Raising a lower bound a few operators at a time: 4 electrons in 5 orbitals of Sc(CH₂)₂⁻

Sc(CH₂)₂⁻, linear at the metal. It lies in the yz plane. Bond lengths in Å: Sc–C2, Sc–C5 1.94. We keep 4 electrons in 5 atom-centred combinations of RHF/def2-SVP orbitals, and freeze the other 34. They are 1 = dxz(Sc), 2 = px(C2), 3 = px(C5), 4 = sd(Sc), 5 = dx²−y²(Sc).

Let a_p and b_p remove an up and a down electron from orbital p, and E_pq = a_p†a_q + b_p†b_q. Then H = Σ h_pq E_pq + ½ Σ (pq|rs) (E_pq E_rs − δ_qr E_ps) is defined by these rounded integrals, with h_pq = h_qp and (pq|rs) = (qp|rs) = (rs|pq). Any others are set to zero. That can drop small repulsion integrals, apart from their mean field, which we add to h. With that and the rounding, this H is only a model of the active space. Energies are in millihartree.
h11 = −710, h22 = −741, h33 = −741, h44 = −703, h55 = −721, h12 = −77, h13 = 77, h23 = −18, h45 = −3
(11|11) = 541, (11|22) = 268, (11|33) = 268, (11|44) = 379, (11|55) = 509, (22|22) = 459, (22|33) = 155, (22|44) = 227, (22|55) = 251, (33|33) = 459, (33|44) = 227, (33|55) = 251, (44|44) = 323, (44|55) = 385, (55|55) = 553
(12|12) = 10, (13|13) = 10, (14|14) = 9, (15|15) = 20, (23|23) = 5, (24|24) = 6, (25|25) = 3, (34|34) = 6, (35|35) = 3, (45|45) = 22
(11|12) = −26, (11|13) = 26, (11|23) = 2, (11|45) = 3, (22|12) = 6, (22|13) = 19, (22|23) = −18, (22|45) = 2, (33|12) = −19, (33|13) = −6, (33|23) = −18, (33|45) = 2, (44|12) = −13, (44|13) = 13, (44|23) = 4, (44|45) = −8, (55|12) = −25, (55|13) = 25, (55|23) = 5, (55|45) = −7
(12|23) = 2, (13|23) = −2, (24|25) = 3, (24|34) = 5, (24|35) = 3, (25|34) = 3, (25|35) = 2, (34|35) = 3

E₀ is the lowest energy of this finite-basis H for 4 electrons with total spin 0. ⟨H⟩ is linear in the moments γ_pq = ⟨E_pq⟩ and Γ(pq|rs) = ⟨E_pq E_rs⟩ − δ_qr γ_ps, the spin-free one- and two-electron reduced density matrices (RDMs). As H is real, we can take the state to be real, with γ_pq = γ_qp and Γ(pq|rs) = Γ(rs|pq) = Γ(qp|sr). Minimizing ⟨H⟩ over all values of the moments that meet a chosen set of necessary conditions is a semidefinite program, and gives a lower bound (the variational 2-RDM method, or bootstrap).

Our operators are the excitations E_pq, the triplet excitations M_pq = √6 b_p†a_q, the singlet pairs S_pq = b_q a_p + b_p a_q, the triplet pairs T_pq = √6 a_q a_p, the hole pairs S† and T†, and c_p = √2 a_p and c†. The square roots only clear fractions. Averaging a state over all directions of its spin leaves γ and Γ unchanged, so we always do so, for trial states too. Then γ and Γ determine the averages of our operators' products. Normal ordering gives
⟨E_pq†E_rs⟩ = δ_pr γ_qs + Γ(qp|rs)
⟨M_pq†M_rs⟩ = 3δ_pr γ_qs − Γ(qp|rs) − 2Γ(qs|rp)
⟨S_pq†S_rs⟩ = Γ(pr|qs) + Γ(ps|qr)
⟨T_pq†T_rs⟩ = Γ(pr|qs) − Γ(ps|qr)
For holes, add 2δ_pq w_rs + 2δ_rs w_pq − δ_ps w_rq − δ_rq w_ps to each Γ(pq|rs), where w = δ − γ.

The N-representability conditions that we impose are:
- Sum rules, two for the number of electrons and one for the total spin: Σ γ_pp = 4, Σ_r Γ(pq|rr) = 3γ_pq and Σ_r Γ(pr|rq) = 0.
- Box bounds: 0 ≤ γ_pp ≤ 2, 0 ≤ Γ(pp|qq) ≤ 4, and any other γ is within ±1 and Γ within ±2.
- ⟨A†A⟩ ≥ 0 for each single operator A above.
- The square O†O has ⟨O†O⟩ ≥ 0 for every real combination O of the operators in a chosen basis, so that their moment matrix ⟨A†B⟩ is positive semidefinite. It has a block for each type of operator, and the constant 1 counts as type E. Complete blocks give the P (S, T), Q (S†, T†) and G (E, M) conditions.

This H is small enough to diagonalize, so we do that first. To make a trial state, we take the main kets of the exact lowest state, and optimize and round their amplitudes. This trial state, which we don't normalize, gives an upper bound. In its kets, pq creates the singlet pair a_p†b_q† + a_q†b_p†, and pp creates a_p†b_p†.
ψ = 200|22 33⟩ + 121|12 33⟩ − 121|13 22⟩ + 55|11 23⟩ + 41|11 22⟩ + 41|11 33⟩ + 9|23 44⟩ − 5|12 44⟩ + 5|13 44⟩ − 4|22 44⟩ + 4|23 45⟩ − 4|33 44⟩ − 3|11 44⟩ − 2|12 45⟩ + 2|13 45⟩ − 2|22 55⟩ − 2|23 55⟩ − 2|33 55⟩ − |11 45⟩
Its energy is U ≈ −1691.658, and its correlation energy, counted from the determinant of its most occupied natural orbitals, is 9.7. The orbitals hold 0.72, 1.64, 1.64, 0.01 and 0.00 electrons, each rounded separately. By the gap we mean U minus the lower bound, and by a gain or loss a rise or fall of the lower bound. We also solve with complete blocks beforehand, and use that bound and E₀ to judge our progress and decide when to stop.

We start from 31 operators, and add 11 by a quick search that, after each solve, takes the candidate with the highest estimated gain per operator. That gives this basis:
Complete blocks: c, c†
Block E: 1, E11, E12, E13, E22, E24, E33, E35, E44, E55
Block M: M11, M22, M23, M31, M33, M44, M55
Block S: S11, S13, S22, S23, S33, S44, S45, S55
Block S†: S11†, S22†, S33†, S44†, S55†
Block T: T14, T15
The bound is then −1776.3.

At each step we look for single operators or small groups that would rule out the current minimizer, and shortlist them, mainly by cheap estimates that use ψ. We try each candidate by solving again, and keep the one that raises the bound most per operator. Those that we show or work through are picked afterwards: the winner, and a sample that favours large gains and violations. Choices are made before rounding, and ties or very near ties are broken arbitrarily. Gains, losses and computed bounds follow from the rounded gaps, so a very small gain or loss shows as zero. Moments, matrix entries, weights and other diagnostics are each rounded from unrounded values, so they can disagree in the last digits, or show as zero when small. Numbers are computed in floating point unless they are called proved. Proved bounds are rounded outwards, and the windows between them come from the printed numbers, as do percentages. By the minimizer we mean the optimal moments, taken near their analytic centre if they aren't unique.

The dual solution is a certificate: it writes ⟨H⟩ as the bound plus nonnegative terms, such as weighted squares. A term's slack is its value in ψ, so the slacks add up to the gap and show where the bound, or ψ, falls short. In a tight certificate, an operator's square can therefore have a large weight only if the operator nearly annihilates ψ. A certificate's split into squares isn't unique, so squares that we quote in different places can come from different splits.

Step 1. The gap is 84.6. We try 36 candidates, and show 11.
Slack in each block or other part of the certificate, leaving out any that rounds to zero: box bounds 30, single operators 1, E 13, M 5, S 21, S† 10, c 4, c† 1.
(a) The minimizer has Γ(22|22) = 0.76 (1.31 in ψ), γ23 = 0.10 (0.35 in ψ; coefficient −36 in ⟨H⟩, counting every term with this moment), Γ(22|33) = 1.75 (2.61 in ψ), γ22 = 1.38, γ33 = 1.44, Γ(22|23) = 0.45 and Γ(23|32) = −0.89. For O = S22† − S23†,
⟨O†O⟩ = [4 − 4γ22 + 2Γ(22|22)] + [2 − γ22 − γ33 + Γ(22|33) + Γ(23|32)] − 2[2Γ(22|23) − 2γ23] = 0.00 + 0.04 − 1.40 = −1.36, against 0.34 in ψ.
Adding S23† gains 12.9.
(b) The minimizer has Γ(23|55) = −2 (0.00 in ψ; coefficient 10 in ⟨H⟩), γ55 = 0.02 and Γ(55|55) = 0.00. For O = E55 + 0.9 E23,
⟨O†O⟩ = [γ55 + Γ(55|55)] + 0.81[γ33 + Γ(23|32)] + 1.8Γ(23|55) = 0.02 + 0.45 − 3.60 = −3.13, against 0.34 in ψ.
Adding E23 gains 25.1.
Gains from other candidates: E21 → 3.4; E31 → 7.7; E32 → 19.7; E45 → 7.9; M21 → 7.8; M45 → 8.0; M54 → 13.5; T24 → 0.0; T25 and T35 → 9.3.
We keep E23, which moves an electron from px(C5) to px(C2). The operator E23 + 0.5 E13 puts an electron into the bonding combination of px(C2) and dxz(Sc), φ2 + 0.5φ1 (where φ_p is orbital p), which already holds 1.98 electrons. So its square averages to only 0.024 in ψ, against 0.42 for E23 alone. The new certificate has E23 in the square of E22 + 0.68 E33 − 0.54 E23 − 0.29 E13 − 2.8 + …, with weight 30, and its cross terms with E23 supply −22 of the coefficient −36 of Γ(23|33) in ⟨H⟩.

In tables, O combines the new operators, and perhaps some already in the basis, so that its square has a negative average at the minimizer.

Step 2. The gap is 59.5. We try 36 candidates, and show 10.
Slack by part: box bounds 20, E 13, M 4, S 6, S† 10, c 6, c† 1.
Terms with most slack, taking at most one from each block: 6.0(2 + Γ(25|43)) has 12; the square of E22 + 0.39 E33 + 0.34 E44 − 2.27 + … with weight 104 has 12; the square of S33† + 0.94 S22† + 0.08 S44† + 0.05 S11† + … with weight 31 has 9.
The off-diagonal moments that lower the minimizer's energy most, relative to ψ, are Γ(25|43) = −2 (0.00 in ψ; coefficient 6 in ⟨H⟩), γ12 = 0.72 (0.66 in ψ; coefficient −154 in ⟨H⟩), Γ(13|22) = −1.42 (−1.20 in ψ; coefficient 38 in ⟨H⟩) and Γ(24|52) = −1.02 (0.00 in ψ; coefficient 6 in ⟨H⟩).
The minimizer has Γ(11|45) = 2 (0.00 in ψ; coefficient 6 in ⟨H⟩), γ11 = 0.81, γ44 = 0.26, Γ(11|11) = 0.03 and Γ(45|54) = 0.02. For O = E54 − 0.9 E11,
⟨O†O⟩ = [γ44 + Γ(45|54)] + 0.81[γ11 + Γ(11|11)] − 1.8Γ(11|45) = 0.28 + 0.68 − 3.60 = −2.64, against 0.73 in ψ.
Adding E54 gains 7.9.
Other candidates:
add | O | ⟨O†O⟩ | in ψ | gain
E21 | E21 − 0.9 E22 + 0.8 E11 | −1.1 | 0.29 | 8.9
E31 | E31 + 0.9 E22 + 0.7 E13 | −0.89 | 0.32 | 7.0
E45 | E45 − 0.8 E11 | −2.6 | 0.57 | 8.0
M45 | M45 + 0.8 M11 | −8.1 | 1.0 | 8.4
M54 | M54 + 0.9 M11 | −8.2 | 1.3 | 13.3
S12 | S12 − 0.9 S22 + 0.8 S23 | −1.8 | 0.30 | 10.5
S14, S15 | S14 − S15 | −8.0 | <0.01 | 8.0
S14†, S15† | S14† − S15† | −6.0 | 2.6 | 6.0
S23† | S22† − 0.8 S23† | −0.41 | 0.27 | 3.2
We keep M54, which moves an electron from sd(Sc) to dx²−y²(Sc) and flips its spin. The operator M54 − 3.2 M55 takes an electron from the combination of orbitals φ4 − 3.2φ5, which holds only 0.001 electrons. So its square averages to only 0.0038 in ψ, against 0.017 for M54 alone. The new certificate has M54 in the square of M22 + M33 + 0.7 M11 + 0.68 M23 − 0.55 M54 + 0.55 M55, with weight 4.0, and its cross terms with M54 supply all of the coefficient 6 of Γ(25|43) in ⟨H⟩.

If a square averages to −v at the minimizer, forcing it up to zero should raise the bound by about kv²/2, where k is its stiffness. A new operator often gains more than that, since it allows other squares too. One extra solve gives the stiffness of every square: 1/k = gᵀ(∇²Φ)⁻¹g, where g is the gradient of that average with respect to the independent moments, and Φ = −μ Σ log det is the interior-point solver's barrier, summed over the blocks and scalar inequalities, at the central path's point with μ = gap/200. These estimates can be a poor guide, so we leave them out at steps where box bounds account for much of the gap.

Step 3. The gap is 46.2. We try 34 candidates, and show 8.
(a) The minimizer has Γ(22|22) = 0.87 (1.31 in ψ), Γ(22|33) = 1.80 (2.61 in ψ), Γ(12|22) = 0.72 (0.57 in ψ; coefficient 12 in ⟨H⟩), Γ(11|22) = 1.25, Γ(12|21) = −0.08, Γ(12|23) = 0.62, Γ(13|22) = −1.45, Γ(22|23) = 0.42 and Γ(23|32) = −0.76. For O = S12 − 0.9 S22 + 0.9 S23,
⟨O†O⟩ = [Γ(11|22) + Γ(12|21)] + 1.62Γ(22|22) + 0.81[Γ(22|33) + Γ(23|32)] − 3.6Γ(12|22) + 1.8[Γ(12|23) + Γ(13|22)] − 3.24Γ(22|23) = 1.17 + 1.41 + 0.84 − 2.59 − 1.49 − 1.36 = −2.02, against 0.34 in ψ.
Adding S12 would give the enlarged matrix the lowest eigenvalue −0.90, whose eigenvector's square has stiffness 3.3, which suggests a gain of 1.3. It gains 10.6.
(b) The minimizer has Γ(23|45) = 2 (0.00 in ψ; coefficient 0 in ⟨H⟩), γ44 = 0.32, γ55 = 0.01, Γ(22|55) = 0.01, Γ(25|43) = −1.05, Γ(25|52) = −0.01, Γ(33|44) = 0.49 and Γ(34|43) = −0.10. For O = M25 + M34,
⟨O†O⟩ = [3γ55 − 2Γ(22|55) − Γ(25|52)] + [3γ44 − 2Γ(33|44) − Γ(34|43)] − 2[2Γ(23|45) + Γ(25|43)] = 0.02 + 0.08 − 5.90 = −5.80, against 0.02 in ψ.
Adding M25 and M34 would give eigenvalue −2.9 and stiffness 5.8, so we expect 24. They gain 5.5, though neither helps alone.
Gains from other candidates: E31 → 8.1; E34 → 0.0; E54 → 5.8; M21 → 1.7; S13† → 7.4; T24† and T35† → 3.1.
We keep S12, which takes a singlet pair from dxz(Sc) and px(C2). To see why S12 and S22 go together, note that S12|12 33⟩ = S22|22 33⟩. These kets have amplitudes 121 and 200 in ψ, so they cancel in S12 − 0.6 S22. Its square averages to 0.47 in ψ, against 0.90 for S12 alone. The new certificate has S12 in the square of S23 + 0.9 S12 − 0.72 S22 − 0.4 S33 + …, with weight 11, and its cross terms with S12 supply 19 of the coefficient 38 of Γ(13|22) in ⟨H⟩.

Step 4. The gap is 35.6. We try 33 candidates, and show 10.
Slack by part: box bounds 6.0, E 9.1, M 1.9, S 8.6, S† 6.5, c 3.5.
(a) The minimizer has Γ(23|45) = 2 (0.00 in ψ; coefficient 0 in ⟨H⟩), Γ(25|43) = −1.28 (0.00 in ψ; coefficient 6 in ⟨H⟩), Γ(22|44) = 0.15, Γ(24|42) = 0.01, Γ(33|55) = 0.01 and Γ(35|53) = 0.00. For O = T24 − T35,
⟨O†O⟩ = [Γ(22|44) − Γ(24|42)] + [Γ(33|55) − Γ(35|53)] − 2[Γ(23|45) − Γ(25|43)] = 0.14 + 0.01 − 6.56 = −6.41, against 0.01 in ψ.
Adding T24 and T35 would give eigenvalue −3.2 and stiffness 3.7, so we expect 19. They gain 6.7, and separately they gain 0.0 and 0.4.
(b) The minimizer has Γ(22|22) = 0.88 (1.31 in ψ) and Γ(12|22) = 0.42 (0.57 in ψ; coefficient 12 in ⟨H⟩). For A = S22†, B = S12† and C = S11†,
⟨A†A⟩ = 4 − 4γ22 + 2Γ(22|22) = 0.01
⟨A†B⟩ = −2γ12 + 2Γ(12|22) = −0.43, ⟨B†B⟩ = 2 − γ11 − γ22 + Γ(11|22) + Γ(12|21) = 0.95
⟨A†C⟩ = 2Γ(12|12) = −0.05, ⟨B†C⟩ = −2γ12 + 2Γ(11|12) = −1.11, ⟨C†C⟩ = 4 − 4γ11 + 2Γ(11|11) = 1.04
So O = A + 0.9B + 0.7C has ⟨O†O⟩ = −1.0, against 0.20 in ψ.
Adding S12† would give eigenvalue −0.44 and stiffness 51, so we expect 4.9. It gains 13.0.
Gains from other candidates: E25 → 0.1; E34 → 0.0; E54 → 5.5; M13 → 2.0; M21 → 8.8; M25 and M34 → 5.1; S13† → 5.1; T24† and T35† → 4.0.
We keep S12†, which puts a singlet pair into dxz(Sc) and px(C2). The operator S12† + 1.9 S22† puts an electron into the bonding combination of dxz(Sc) and px(C2), φ1 + 1.9φ2, which already holds 1.98 electrons. So its square averages to only 0.075 in ψ, against 0.54 for S12† alone. The new certificate has S12† in the square of S22† + 0.34 S12† + 0.07 S11† + 0.05 S33† + …, with weight 74, and its cross terms with S12† supply −108 of the coefficient −154 of γ12 in ⟨H⟩.

Step 5. The gap is 22.60. We try 31 candidates.
Slack by part: box bounds 6.0, single operators 0.6, E 4.4, M 1.9, S 6.0, S† 1.8, c 1.9.
Off the diagonal, the energy is lowered most by Γ(25|43) = −1.31 (0.00 in ψ; coefficient 6 in ⟨H⟩), γ13 = −0.70 (−0.66 in ψ; coefficient 154 in ⟨H⟩) and Γ(12|44) = 0.22 (0.00 in ψ; coefficient −26 in ⟨H⟩).
As a check, we then solve for each operator not yet in block E, with these gains: E14 → 0.00; E15 → 0.00; E21 → 1.20; E25 → 0.20; E31 → 2.36; E32 → 0.18; E34 → 0.00; E41 → 0.00; E42 → 0.00; E43 → 0.14; E45 → 0.00; E51 → 0.00; E52 → 0.00; E53 → 0.00; E54 → 5.22.
And for each not yet in block M: M12 → 1.92; M13 → 1.93; M14 → 0.00; M15 → 0.00; M21 → 4.77; M24 → 0.00; M25 → 0.00; M32 → 3.18; M34 → 0.00; M35 → 0.00; M41 → 0.00; M42 → 0.00; M43 → 0.00; M45 → 1.01; M51 → 0.00; M52 → 0.00; M53 → 0.00.
And for each not yet in block T: T12 → 0.00; T13 → 0.00; T23 → 0.00; T24 → 0.00; T25 → 0.00; T34 → 0.00; T35 → 0.04; T45 → 0.00.
The best of these is also the best of our candidates. We keep E54, which moves an electron from sd(Sc) to dx²−y²(Sc). Since E54 takes an electron from the nearly empty sd(Sc), it nearly annihilates ψ, and its square averages to only 0.0074 there. The new certificate has E54 in the square of E54 − 0.83 E23 − 0.43 E44 + 0.43 + …, with weight 1.8.

Step 6. The gap is 17.38. We try 31 candidates, and show 8.
Terms with most slack: the square of E22 + 0.91 E33 + 0.58 E44 − 3.43 + … with weight 51 has 3.6; the square of S23 + 0.99 S12 − 0.77 S13 − 0.69 S11 + … with weight 15 has 3.1.
The minimizer has Γ(24|53) = −0.071 (0.00 in ψ; coefficient 6 in ⟨H⟩), Γ(24|34) = −0.30 (−0.06 in ψ; coefficient 10 in ⟨H⟩), γ33 = 1.55, γ44 = 0.242, γ55 = 0.016, Γ(24|42) = −0.033, Γ(34|35) = −0.063, Γ(34|43) = −0.06 and Γ(35|53) = 0.008. For O = E35 + 0.5 E24 + 0.1 E43,
⟨O†O⟩ = [γ55 + Γ(35|53)] + 0.25[γ44 + Γ(24|42)] + 0.01[γ33 + Γ(34|43)] + Γ(24|53) + 0.2Γ(34|35) + 0.1Γ(24|34) = 0.024 + 0.052 + 0.015 − 0.071 − 0.013 − 0.030 = −0.023, against 0.011 in ψ.
Adding E43 would give eigenvalue −0.020 and stiffness 580, so we expect 0.12. It gains 0.15.
Other candidates:
add | lowest eigenvector of the enlarged matrix | eigenvalue −v | eigenvector's square in ψ | k | kv²/2 | gain
E25 | 0.8 E25 + 0.6 E24 − 0.1 E35 | −0.22 | 0.003 | 15 | 0.36 | 0.87
E25, E34 | 0.7 E25 + 0.5 E34 + 0.3 E24 − 0.2 E35 | −0.48 | 0.003 | 12 | 1.4 | 2.22
M21 | 0.9 M21 + 0.3 M44 + 0.3 M55 − 0.3 M22 + … | −0.34 | 0.022 | 0.58 | 0.03 | 4.92
M45 | 0.7 M45 − 0.5 M31 + 0.3 M44 − 0.3 M22 + … | −0.53 | 0.055 | 0.021 | <0.01 | 1.08
S13† | 0.7 S13† − 0.6 S11† − 0.2 S12† − 0.2 S33† + … | −0.34 | 0.044 | 41 | 2.4 | 4.34
T25 | 0.8 T25 + 0.6 T14 + 0.05 T15 | −0.077 | 0.0038 | 0.048 | <0.01 | 0.00
T35 | 0.8 T35 + 0.6 T14 + 0.1 T15 | −0.28 | 0.001 | 0.046 | <0.01 | 0.04
We keep M21, which moves an electron from dxz(Sc) to px(C2) and flips its spin. Note that M21|11 23⟩ = −M23|12 33⟩. These kets have amplitudes 55 and 121 in ψ, so they cancel in M21 + 0.45 M23. Its square averages to 0.11 in ψ, against 0.26 for M21 alone. The new certificate has M21 in the square of M21 + 0.28 M23 − 0.26 M22 − 0.06 M33 + …, with weight 40, and its cross terms with M21 supply 68 of the coefficient 154 of γ13 in ⟨H⟩.

Step 7. The gap is 12.46. We try 30 candidates, and show 9.
Terms with most slack: the square of E33 + 0.52 E22 + 0.48 E44 − 2.86 + … with weight 69 has 2.7; the square of S13 − 0.7 S23 + 0.69 S33 − 0.62 S12 + … with weight 22 has 2.6.
(a) The minimizer has Γ(12|33) = 0.922 (1.20 in ψ; coefficient −38 in ⟨H⟩), γ11 = 0.746, γ12 = 0.644, γ22 = 1.53, Γ(11|33) = 0.98, Γ(13|31) = 0.05, Γ(13|32) = −0.62, Γ(22|33) = 2.29 and Γ(23|32) = −1.04. For O = M31 − 0.6 M32,
⟨O†O⟩ = [3γ11 − 2Γ(11|33) − Γ(13|31)] + 0.36[3γ22 − 2Γ(22|33) − Γ(23|32)] − 1.2[3γ12 − 2Γ(12|33) − Γ(13|32)] = 0.23 + 0.38 − 0.85 = −0.24, against 0.14 in ψ.
Adding M32 would give eigenvalue −0.42 and stiffness 0.21, so we expect 0.02. It gains 6.15.
(b) The minimizer has Γ(11|13) = −0.16 (−0.21 in ψ; coefficient 52 in ⟨H⟩) and γ13 = −0.71 (−0.66 in ψ; coefficient 154 in ⟨H⟩). For A = S11†, B = S13† and C = S12†,
⟨A†A⟩ = 4 − 4γ11 + 2Γ(11|11) = 1.25
⟨A†B⟩ = −2γ13 + 2Γ(11|13) = 1.09, ⟨B†B⟩ = 2 − γ11 − γ33 + Γ(11|33) + Γ(13|31) = 0.76
⟨A†C⟩ = −2γ12 + 2Γ(11|12) = −0.89, ⟨B†C⟩ = −γ23 + Γ(11|23) + Γ(12|31) = −0.49, ⟨C†C⟩ = 2 − γ11 − γ22 + Γ(11|22) + Γ(12|21) = 0.70
So O = A − 0.9B + 0.5C has ⟨O†O⟩ = −0.37, against 0.040 in ψ.
Adding S13† would give eigenvalue −0.22 and stiffness 85, so we expect 2.1. It gains 4.94.
Gains from other candidates: E25 → 1.28; E34 → 0.11; M12 → 1.92; M45 → 0.91; T24 and T35 → 1.87; T35 → 0.15; T12†, T13† and T23† → 1.65.
We keep M32, which moves an electron from px(C2) to px(C5) and flips its spin. Note that M31|11 23⟩ = −M32|13 22⟩. These kets have amplitudes 55 and −121 in ψ, so they cancel in M31 − 0.45 M32. Its square averages to 0.11 in ψ, against 0.26 for M31 alone. The new certificate has M32 in the square of M31 − 0.65 M21 − 0.49 M32 + 0.46 M33 + …, with weight 28, and its cross terms with M32 supply −84 of the coefficient −154 of γ12 in ⟨H⟩.

Step 8. The gap is 6.31. We try 29 candidates, and show 7.
Off the diagonal, the energy is lowered most by Γ(24|34) = −0.26 (−0.06 in ψ; coefficient 10 in ⟨H⟩), Γ(12|55) = 0.04 (0.00 in ψ; coefficient −50 in ⟨H⟩) and Γ(25|43) = −0.27 (0.00 in ψ; coefficient 6 in ⟨H⟩).
add | eigenvector | −v | in ψ | k | kv²/2 | gain
E15 | 0.8 E35 − 0.6 E15 + 0.3 E24 | −0.010 | 0.0012 | 0.18 | <0.01 | 0.01
E21 | 0.7 E21 + 0.4 E44 − 0.4 E33 + 0.3 E23 + … | −0.10 | 0.017 | 0.35 | <0.01 | 1.07
E32 | 0.7 E54 − 0.6 E32 + 0.3 E12 − 0.2 E44 + … | −0.42 | 0.038 | 8.1 | 0.71 | 1.10
M13 | 0.6 M54 − 0.5 M13 − 0.5 M23 + 0.2 M32 + … | −0.51 | 0.047 | 0.012 | <0.01 | 0.64
M24, M35 | 0.7 M35 + 0.7 M24 | −0.79 | 0.008 | 1.6 | 0.50 | 0.50
M45 | 0.7 M45 − 0.3 M31 + 0.3 M23 − 0.3 M32 + … | −0.64 | 0.046 | 0.012 | <0.01 | 0.95
S13† | 0.6 S33† − 0.5 S13† + 0.4 S11† + 0.4 S12† + … | −0.058 | 0.015 | 260 | 0.44 | 1.62
We keep S13†, which puts a singlet pair into dxz(Sc) and px(C5). The operator S13† − 0.5 S11† puts an electron into the bonding combination of px(C5) and dxz(Sc), φ3 − 0.5φ1, which already holds 1.98 electrons. So its square averages to only 0.020 in ψ, against 0.54 for S13† alone. The new certificate has S13† in the square of S33† − 0.71 S13† + 0.54 S12† + 0.52 S11† + …, with weight 24, and its cross terms with S13† supply 102 of the coefficient 154 of γ13 in ⟨H⟩.

Step 9. The gap is 4.69. We try 28 candidates, and show 7.
Terms with most slack: the square of S12 + 0.68 S13 − 0.58 S22 + 0.34 S33 + … with weight 21 has 0.9; the square of M54 − 0.9 M33 − 0.87 M22 − 0.72 M11 + … with weight 2.3 has 0.5.
Off the diagonal, the energy is lowered most by Γ(24|34) = −0.23 (−0.06 in ψ; coefficient 10 in ⟨H⟩), Γ(12|55) = 0.030 (0.000 in ψ; coefficient −50 in ⟨H⟩), Γ(25|43) = −0.24 (0.00 in ψ; coefficient 6 in ⟨H⟩) and Γ(24|52) = −0.23 (0.00 in ψ; coefficient 6 in ⟨H⟩).
add | eigenvector | −v | in ψ | k | kv²/2 | gain
E31 | 0.7 E31 − 0.3 E44 + 0.3 E54 + 0.3 E33 + … | −0.052 | 0.020 | 0.080 | <0.01 | 0.90
E32 | 0.7 E54 − 0.6 E32 + 0.3 E12 − 0.1 E44 + … | −0.41 | 0.030 | 13 | 1.1 | 1.00
M12 | 0.6 M54 − 0.5 M12 + 0.4 M32 − 0.3 M22 + … | −0.46 | 0.039 | 0.0075 | <0.01 | 0.07
M24, M35 | 0.7 M35 + 0.7 M24 | −0.72 | 0.008 | 2.5 | 0.65 | 0.56
S25, S34 | 0.7 S25 − 0.7 S34 | −0.35 | 0.002 | 10 | 0.61 | 0.58
S23† | 0.6 S23† − 0.5 S22† − 0.4 S12† − 0.4 S33† + … | −0.034 | 0.018 | 360 | 0.21 | 0.63
T25 | 0.7 T25 + 0.7 T14 − 0.2 T15 | −0.18 | 0.004 | 0.012 | <0.01 | 0.16
We keep E32, which moves an electron from px(C2) to px(C5). The operator E32 − 0.5 E12 puts an electron into the bonding combination of px(C5) and dxz(Sc), φ3 − 0.5φ1, which already holds 1.98 electrons. So its square averages to only 0.024 in ψ, against 0.42 for E32 alone. The new certificate has E32 in the square of E11 + 0.82 E22 − 0.46 E23 − 0.44 E32 + 0.18 E12 − 3.18 + …, with weight 5.9, and its cross terms with E32 supply 2.4 of the coefficient 5 of Γ(23|23) in ⟨H⟩.

Step 10. The gap is 3.69. We try 27 candidates, and show 8.
add | eigenvector | −v | in ψ | k | kv²/2 | gain
E21 | 0.8 E21 + 0.3 E11 + 0.3 E44 − 0.3 E55 + … | −0.052 | 0.015 | 0.12 | <0.01 | 0.93
E31 | 0.8 E31 − 0.3 E11 + 0.3 E55 − 0.3 E44 + … | −0.055 | 0.015 | 0.14 | <0.01 | 0.96
E42 | 0.9 E35 + 0.3 E24 + 0.06 E42 | −0.0062 | 0.0034 | 1.3 | <0.01 | 0.00
M13 | 0.6 M54 − 0.5 M13 − 0.5 M23 + 0.2 M33 + … | −0.16 | 0.036 | 0.0067 | <0.01 | 0.10
S14, S15 | 0.7 S14 + 0.7 S15 | −0.18 | 0.001 | 6.9 | 0.11 | 0.10
S23† | 0.6 S33† − 0.5 S23† − 0.4 S13† + 0.3 S12† + … | −0.017 | 0.013 | 880 | 0.13 | 0.39
T35 | 0.7 T35 − 0.6 T14 + 0.4 T15 | −0.074 | 0.0026 | 0.013 | <0.01 | 0.22
T14†, T24†, T34† | 0.6 T14† + 0.6 T24† − 0.6 T34† | −0.048 | 0.057 | 220 | 0.25 | 0.45
We keep E31, which moves an electron from dxz(Sc) to px(C5). The new certificate has E31 in the square of E31 + 0.51 E33 − 0.49 E11 + 0.3 E22 + …, with weight 24, and its cross terms with E31 supply 14 of the coefficient 38 of Γ(13|22) in ⟨H⟩.

Step 11. The gap is 2.728. We try 26 candidates, and show 8.
(a) The minimizer has Γ(22|33) = 2.52 (2.61 in ψ) and Γ(33|33) = 1.23 (1.31 in ψ). For A = E21, B = E11, C = E22 and D = E33,
⟨A†A⟩ = γ11 + Γ(12|21) = 0.623
⟨A†B⟩ = Γ(11|12) = 0.211, ⟨B†B⟩ = γ11 + Γ(11|11) = 0.88
⟨A†C⟩ = γ12 + Γ(12|22) = 1.233, ⟨B†C⟩ = Γ(11|22) = 0.981, ⟨C†C⟩ = γ22 + Γ(22|22) = 2.86
⟨A†D⟩ = Γ(12|33) = 1.195, ⟨B†D⟩ = Γ(11|33) = 0.974, ⟨C†D⟩ = Γ(22|33) = 2.52, ⟨D†D⟩ = γ33 + Γ(33|33) = 2.84
So O = A + 0.4B − 0.3C − 0.3D has ⟨O†O⟩ = −0.027, against 0.012 in ψ.
Adding E21 would give eigenvalue −0.047 and stiffness 0.14, so we expect less than 0.001. It gains 1.028.
(b) The minimizer has Γ(22|22) = 1.25 (1.31 in ψ). For A = S22†, B = S12† and C = S45†,
⟨A†A⟩ = 4 − 4γ22 + 2Γ(22|22) = 0.0631
⟨A†B⟩ = −2γ12 + 2Γ(12|22) = −0.1856, ⟨B†B⟩ = 2 − γ11 − γ22 + Γ(11|22) + Γ(12|21) = 0.571
⟨A†C⟩ = 2Γ(24|25) = −0.110, ⟨B†C⟩ = Γ(14|25) + Γ(15|24) = 0.00, ⟨C†C⟩ = 2 − γ44 − γ55 + Γ(44|55) + Γ(45|54) = 1.94
So O = A + 0.3B + 0.06C has ⟨O†O⟩ = −0.0031, against 0.0085 in ψ.
Adding S45† would give eigenvalue −0.012 and stiffness 2200, so we expect 0.16. It gains 0.322.
Gains from other candidates: E21 and E45 → 1.156; M12 → 0.118; M13 → 0.047; M45 → 0.199; T25 → 0.536; T14† and T24† → 0.116.
We keep E21, which moves an electron from dxz(Sc) to px(C2). The new certificate has E21 in the square of E11 − 0.88 E31 + 0.88 E21 − 0.28 E22 − 0.97 + …, with weight 19, and its cross terms with E21 supply −41 of the coefficient −154 of γ12 in ⟨H⟩.

Steps 12 to 16, showing only what we keep:
step | gap | add | O | ⟨O†O⟩ | in ψ | gain
12 | 1.700 | S45† | S22† + S33† − 0.4 S11† + 0.1 S45† + 0.06 S44† | −0.015 | 0.015 | 0.223
13 | 1.477 | S23† | S23† − 0.5 S12† + 0.5 S13† − 0.3 S11† + 0.1 S44† + 0.06 S45† | −0.012 | 0.019 | 0.207
14 | 1.270 | E45 | E45 + 0.7 E21 − 0.4 E22 + 0.3 E11 | −0.16 | 0.027 | 0.117
15 | 1.153 | M12, M13 | M11 − M44 − 0.6 M12 + 0.6 M13 − 0.5 M54 | −0.041 | 0.0016 | 0.291
16 | 0.862 | M45 | M45 + 0.9 M31 − 0.4 M11 | −0.062 | 0.010 | 0.109

With 17 operators added, the bound is −1692.411 and the gap is 0.753. We stop here, because little is left to gain in this way.

To judge what completing one block would gain, we can add up kv²/2 over the negative eigenvectors that it would have at the last minimizer:
block | lowest eigenvalue | Σ kv²/2 | gain
E | −0.0066 | <0.001 | 0.113
M | −0.023 | 0.002 | 0.256
S | −0.0083 | 0.026 | 0.214
S† | 0 | 0 | 0.000
T | −0.012 | 0.10 | 0.221
T† | 0.0050 | 0 | 0.000
Completing every block, which gives all of P, Q and G, would leave a gap of 0.478. Adding the T1 and T2 conditions as well, ⟨O†O + OO†⟩ ≥ 0 for every cubic O, would leave 0.062.

To see which of the first 15 choices still matter, we take each out of the final basis in turn:
operators | gain when added | loss if removed now
E23 | 25.1 | 0.034
M54 | 13.3 | 0.033
S12 | 10.6 | 0.997
S12† | 13.0 | 0.887
E54 | 5.22 | 0.024
M21 | 4.92 | 0.188
M32 | 6.15 | 0.323
S13† | 1.62 | 0.887
E32 | 1.00 | 0.034
E31 | 0.96 | 0.516
E21 | 1.028 | 0.516
S45† | 0.223 | 0.177
S23† | 0.207 | 0.034
E45 | 0.117 | 0.033
M12, M13 | 0.291 | 0.351

The sum-of-squares certificate for the conditions that we chose, rounded to rational numbers and verified in exact arithmetic, proves E₀ ≥ −1692.411. These are some of its main squares:
weight | operator | slack
65 | S11 − 0.83 S12 + 0.83 S13 − 0.46 S23 + … | 0.05
62 | E11 + 0.65 E44 + 0.37 E21 − 2.12 + … | 0.21
43 | M11 + 0.39 M22 + 0.39 M33 − 0.38 M12 + … | 0.02
14 | M21 + 0.31 M33 + 0.29 M23 − 0.27 M13 + … | 0.02
14 | M31 − 0.32 M22 − 0.3 M32 − 0.28 M12 + … | 0.02
6.5 | M23 + M32 − 0.44 M12 + 0.44 M13 + … | 0.003

With the trial state, we have proved −1692.411 ≤ E₀ ≤ −1691.657, a window of 0.754, or 7.8% of ψ's correlation energy. Our earlier diagonalization gave E₀ ≈ −1691.714, so the lower bound is off by 0.697 and the upper by 0.057.